12 repelling beads joined by 15 springs into two beads bridged by strands of 2, 2, 3, 3 and 5 springs

Classical beads a to l move in three dimensions. Each of the springs ab, af, bc, be, bh, bl, cd, de, df, dg, di, gh, ij, jk, kl has the energy r²/2, and each of the 66 pairs of beads adds −ln r, r being their distance. Springs can cross. Enclose the lowest energy E₀.

Bounds are rounded outwards (lower ones down, upper ones up), the best c down, and energies in other dimensions up. Unless stated otherwise, gaps come from the printed bounds.

For any w > 0, −ln r ≥ m(w) − wr²/2 with m = (1 + ln w)/2, and equality at w = 1/r². Giving each pair a weight w leaves Σ m(w) plus a quadratic form in the positions, with the matrix Ω = L − L(w), where L is the springs' graph Laplacian and L(w) that of the weights. So Ω ⪰ 0 proves E₀ ≥ Σ m(w).

Equal weights. The degrees are 2, 5, 2, 5, 2, 2, 2, 2, 2, 2, 2, 2, and det(λ − L) = λ(λ − 1)(λ − 2)(λ − 3)(λ⁴ − 11λ³ + 35λ² − 39λ + 12)(λ⁴ − 13λ³ + 57λ² − 99λ + 56). Its lowest nonzero root, 0.4947, must cover the eigenvalue 12w of L(w), so w = 0.04122 (rounded down) and E₀ ≥ −72.24.

Paths. There are 15, 28, 19, 4 pairs at graph distances D = 1, 2, 3, 4. Try w = c/D². By Cauchy–Schwarz a pair's r² is at most D times the sum of r² along a shortest path, so it loads each spring there by c/D, shared equally among such paths. The loads, divided by c, are
bl di: 1 + 5/2 + 8/3 + 2/4 = 6.6667
ab bh df dg: 1 + 5/2 + 3/3 + 1/4 = 4.75
ij kl: 1 + 2/2 + 6/3 + 2/4 = 4.5
bc be cd de: 1 + 4/2 + 2/3 = 3.6667
jk: 1 + 2/2 + 3/3 + 2/4 = 3.5
af gh: 1 + 2/2 + 3/3 + 1/4 = 3.25
Loads up to 1 keep Ω ⪰ 0, so c ≈ 0.1500. The unrounded c gives m ≈ −0.4486, −1.1417, −1.5472, −1.8349 and E₀ ≥ −75.44. Testing Ω directly allows c = 0.2399, for −59.94.

Free weights. E is convex in the Gram matrix of the beads, so its minimum in 11 dimensions is easy to find, and its unrounded distances give the best w, here rounded down.
pairs | D | r | w | m | r in 3D
ab bh df dg | 1 | 2.307 | 0.187 | −0.3383 | 2.34
af gh | 1 | 1.495 | 0.447 | 0.0974 | 1.55
bc be cd de | 1 | 1.590 | 0.395 | 0.0356 | 1.46
bl di | 1 | 3.028 | 0.109 | −0.6082 | 3.05
ij kl | 1 | 2.115 | 0.223 | −0.2503 | 2.13
jk | 1 | 1.683 | 0.352 | −0.0221 | 1.72
ac ae cf cg ch ef eg eh | 2 | 2.749 | 0.132 | −0.5125 | 2.21–3.28
ad bf bg dh | 2 | 2.902 | 0.118 | −0.5685 | 2.98
ah fg | 2 | 3.480 | 0.0825 | −0.7475 | 3.17
al fi gi hl | 2 | 4.808 | 0.0432 | −1.0710 | 5.04
bd | 2 | 2.070 | 0.233 | −0.2284 | 2.19
bk dj | 2 | 4.910 | 0.0414 | −1.0922 | 4.94
ce | 2 | 2.085 | 0.23 | −0.2348 | 1.85
ci cl ei el | 2 | 3.701 | 0.073 | −0.8086 | 3.35
ik jl | 2 | 3.179 | 0.0989 | −0.6568 | 3.24
ag fh | 3 | 3.787 | 0.0697 | −0.8318 | 3.53
ai fl gl hi | 3 | 5.303 | 0.0355 | −1.1691 | 5.54
ak fj gj hk | 3 | 6.558 | 0.0232 | −1.3818 | 6.82
bi dl | 3 | 4.012 | 0.0621 | −0.8895 | 4.11
bj dk | 3 | 5.253 | 0.0362 | −1.1593 | 5.31
cj ck ej ek | 3 | 5.230 | 0.0365 | −1.1552 | 4.83
il | 3 | 3.344 | 0.0894 | −0.7073 | 3.46
aj fk gk hj | 4 | 6.747 | 0.0219 | −1.4106 | 7.01
Ω has the diagonal 0.708, 3.118, 0.233, 3.118, 0.233, 0.708, 0.708, 0.708, 1.114, 1.085, 1.085, 1.114, and exact elimination finds only the positive pivots 0.708, 2.18, 0.114, 0.385, 0.005, 0.009, 0.439, 0.008, 0.224, 0.01, 0.009. So E₀ ≥ −49.04. Weights of 14 digits (0.01 s) give −48.98, and with the best of 150 descents in 3D,
−48.98 ≤ E₀ ≤ −48.49.

Relative to the spring energy, which the virial theorem fixes at 33, the gap is 72% with equal weights, 82% with paths, 35% with the best c and 1.5% with free weights. The relaxed optimum spans 5 dimensions (numerically), with Σx² = 65.5, 12.1, 11.4, 2.17, 1.53 along its principal axes. The trial has Σx² = 70.5, 12.3, 11.8. Of the gap, from unrounded values, 0.7% is the quadratic form Ω, and the tangents lose 99.3%, led by the rows of ac (63.6%), ci (7.6%) and bc (5.8%). The best energies found in 1D (−35.98) and in 2D (−46.85) obey the same bound.